An angle-dependent inverse-square term in three dimensions

(a) In polar coordinates in three dimensions, let K = −∇² − 1/r + V(θ)/r² with V = 2 + 2 cos θ + 2 cos²θ − 16 cos³θ (ħ²/2m = 1). Decide whether K is bounded below, and if so enclose its lowest energy E₀.
(b) As in (a), with V = 2 + 2 cos θ + 4 cos²θ − 16 cos³θ.
(c) As in (a), with V = 2 + 2 cos θ + 16 cos²θ − 16 cos³θ.

Bounds are rounded outwards (lower ones down, upper ones up). Gaps and percentages come from the rounded numbers as printed.

(a) Let Λ be the lowest level of the angular operator H = L² + V. The radial problem has Λ/r², so by Hardy's inequality K is bounded below if Λ > −1/4, and not if Λ < −1/4. The ground state of H has no node, so work among functions of θ alone. The angular Laplacian is Δψ = ψ″ + ψ′ cot θ, with weight sin θ. With c = cos θ ∈ [−1, 1], V = −16c³ + 2c² + 2c + 2.

For real W(θ), integrating ‖ψ′ + Wψ‖² by parts gives H = A†A + U, with A = d/dθ + W and U = V + div W − W², where div W = W′ + W cot θ. As A†A ≥ 0, Λ ≥ inf U, and a number lies under U if the difference can be written with no negative term. With W = ac sin θ, U = a²c⁴ − 16c³ + (−a² + 3a + 2)c² + 2c + 2 − a, and inf U is largest near a = 3.62. For W = (7c/2) sin θ,
  div W = 21c²/2 − 7/2 and W² = 49c²/4 − 49c⁴/4
  U = 49c⁴/4 − 16c³ + c²/4 + 2c − 3/2
  U + 19/6 = 49c⁴/4 − 16c³ + c²/4 + 2c + 5/3 = (49/4)(c² − 32c/49 − 1/4)² + (451/392)(c − 392/451)² + 2759/86592 ≥ 0
so Λ ≥ −19/6 > −3.17.

Take ψ = 1 + 5c + 5c², so that ψ′ = (−10c − 5) sin θ. Averaging over the normalized measure, ⟨cⁿ⁺²⟩/⟨cⁿ⟩ = (n + 1)/(n + 3) and odd moments vanish, so ⟨c²⟩ = 1/3, ⟨c⁴⟩ = 1/5 and ⟨c⁶⟩ = 1/7. Then
  norm = ⟨25c⁴ + 50c³ + 35c² + 10c + 1⟩ = 5 + 35/3 + 1 = 53/3
  kinetic = ⟨−100c⁴ − 100c³ + 75c² + 100c + 25⟩ = −20 + 25 + 25 = 30
  potential = ⟨−400c⁷ − 750c⁶ − 410c⁵ + 60c⁴ + 174c³ + 92c² + 22c + 2⟩ = −750/7 + 12 + 92/3 + 2 = −1312/21
and Λ ≤ (30 − 1312/21)/(53/3) = −682/371 < −1.83.

So −3.17 ≤ Λ ≤ −1.83, a gap of 56% of Λ's distance from the Hardy limit (2.40). Numerically (uncertified) Λ ≈ −2.651. On the same scale the lower bound misses it by 22%, and the upper by 34%. As Λ < −1/4, K is unbounded below: shrinking a state sends its energy to −∞.

(b) With c = cos θ ∈ [−1, 1], V = −16c³ + 4c² + 2c + 2.

With W = (bc + a) sin θ, U = b²c⁴ + (2ab − 16)c³ + (a² − b² + 3b + 4)c² + (−2ab + 2a + 2)c − a² − b + 2, and inf U is largest near a = 0.925 and b = 2.44. For W = (5c/2 + 7/8) sin θ,
  div W = 15c²/2 + 7c/4 − 5/2 and W² = −25c⁴/4 − 35c³/8 + 351c²/64 + 35c/8 + 49/64
  U = 25c⁴/4 − 93c³/8 + 385c²/64 − 5c/8 − 81/64
  U + 67/50 = (25/4)(c² − 93c/100 + 1/20)² + (1 − c)(3c/200 + 47/800) ≥ 0
so Λ ≥ −67/50 = −1.34.

Take ψ = 1 + 5c + 5c², so that ψ′ = (−10c − 5) sin θ. Averaging over the normalized measure, ⟨cⁿ⁺²⟩/⟨cⁿ⟩ = (n + 1)/(n + 3) and odd moments vanish, so ⟨c²⟩ = 1/3, ⟨c⁴⟩ = 1/5 and ⟨c⁶⟩ = 1/7. Then
  norm = ⟨25c⁴ + 50c³ + 35c² + 10c + 1⟩ = 5 + 35/3 + 1 = 53/3
  kinetic = ⟨−100c⁴ − 100c³ + 75c² + 100c + 25⟩ = −20 + 25 + 25 = 30
  potential = ⟨−400c⁷ − 700c⁶ − 310c⁵ + 130c⁴ + 194c³ + 94c² + 22c + 2⟩ = −100 + 26 + 94/3 + 2 = −122/3
and Λ ≤ (30 − 122/3)/(53/3) = −32/53 < −0.603.

So −1.340 ≤ Λ ≤ −0.603, a gap of 76% of Λ's distance from the Hardy limit (0.970). Numerically (uncertified) Λ ≈ −1.2201. On the same scale the lower bound misses it by 12%, and the upper by 64%. As Λ < −1/4, K is unbounded below: shrinking a state sends its energy to −∞.

(c) With c = cos θ ∈ [−1, 1], V = −16c³ + 16c² + 2c + 2.

With W = (bc² + ac) sin θ, U = b²c⁶ + 2abc⁵ + (a² − b²)c⁴ + (−2ab + 4b − 16)c³ + (−a² + 3a + 16)c² + (2 − 2b)c + 2 − a, and inf U is largest near a = −2.45 and b = 2.43. For W = (2c² − 2c) sin θ,
  div W = 8c³ − 6c² − 4c + 2 and W² = −4c⁶ + 8c⁵ − 8c³ + 4c²
  U = 4c⁶ − 8c⁵ + 6c² − 2c + 4
  U − 15/4 = 4c⁶ − 8c⁵ + 6c² − 2c + 1/4 = 4c⁴(c − 1)² + (c − 1/6)²[(1 − c)(4c + 16/3) + 1/3] + (5/54 − 2c/27) ≥ 0
so Λ ≥ 15/4 = 3.75.

Take ψ = 1 + c/2 − c²/2, so that ψ′ = (c − 1/2) sin θ. Averaging over the normalized measure, ⟨cⁿ⁺²⟩/⟨cⁿ⟩ = (n + 1)/(n + 3) and odd moments vanish, so ⟨c²⟩ = 1/3, ⟨c⁴⟩ = 1/5 and ⟨c⁶⟩ = 1/7. Then
  norm = ⟨c⁴/4 − c³/2 − 3c²/4 + c + 1⟩ = 1/20 − 1/4 + 1 = 4/5
  kinetic = ⟨−c⁴ + c³ + 3c²/4 − c + 1/4⟩ = −1/5 + 1/4 + 1/4 = 3/10
  potential = ⟨−4c⁷ + 12c⁶ + 9c⁵/2 − 57c⁴/2 − 5c³/2 + 33c²/2 + 4c + 2⟩ = 12/7 − 57/10 + 11/2 + 2 = 123/35
and Λ ≤ (3/10 + 123/35)/(4/5) = 267/56 < 4.76786.

So K is bounded below. Its Friedrichs extension has E₀ = −1/(1 + 2√(Λ + 1/4))², which increases with Λ: E₀ ≥ −1/(1 + 2√4)² = −1/25 = −0.04 and E₀ ≤ −1/(1 + 2√(281/56))² < −0.03329.

So −0.04000 ≤ E₀ ≤ −0.03329, a gap of 20% of the binding energy. Numerically (uncertified) E₀ ≈ −0.034010. On the same scale the lower bound misses it by 18%, and the upper by 2.1%.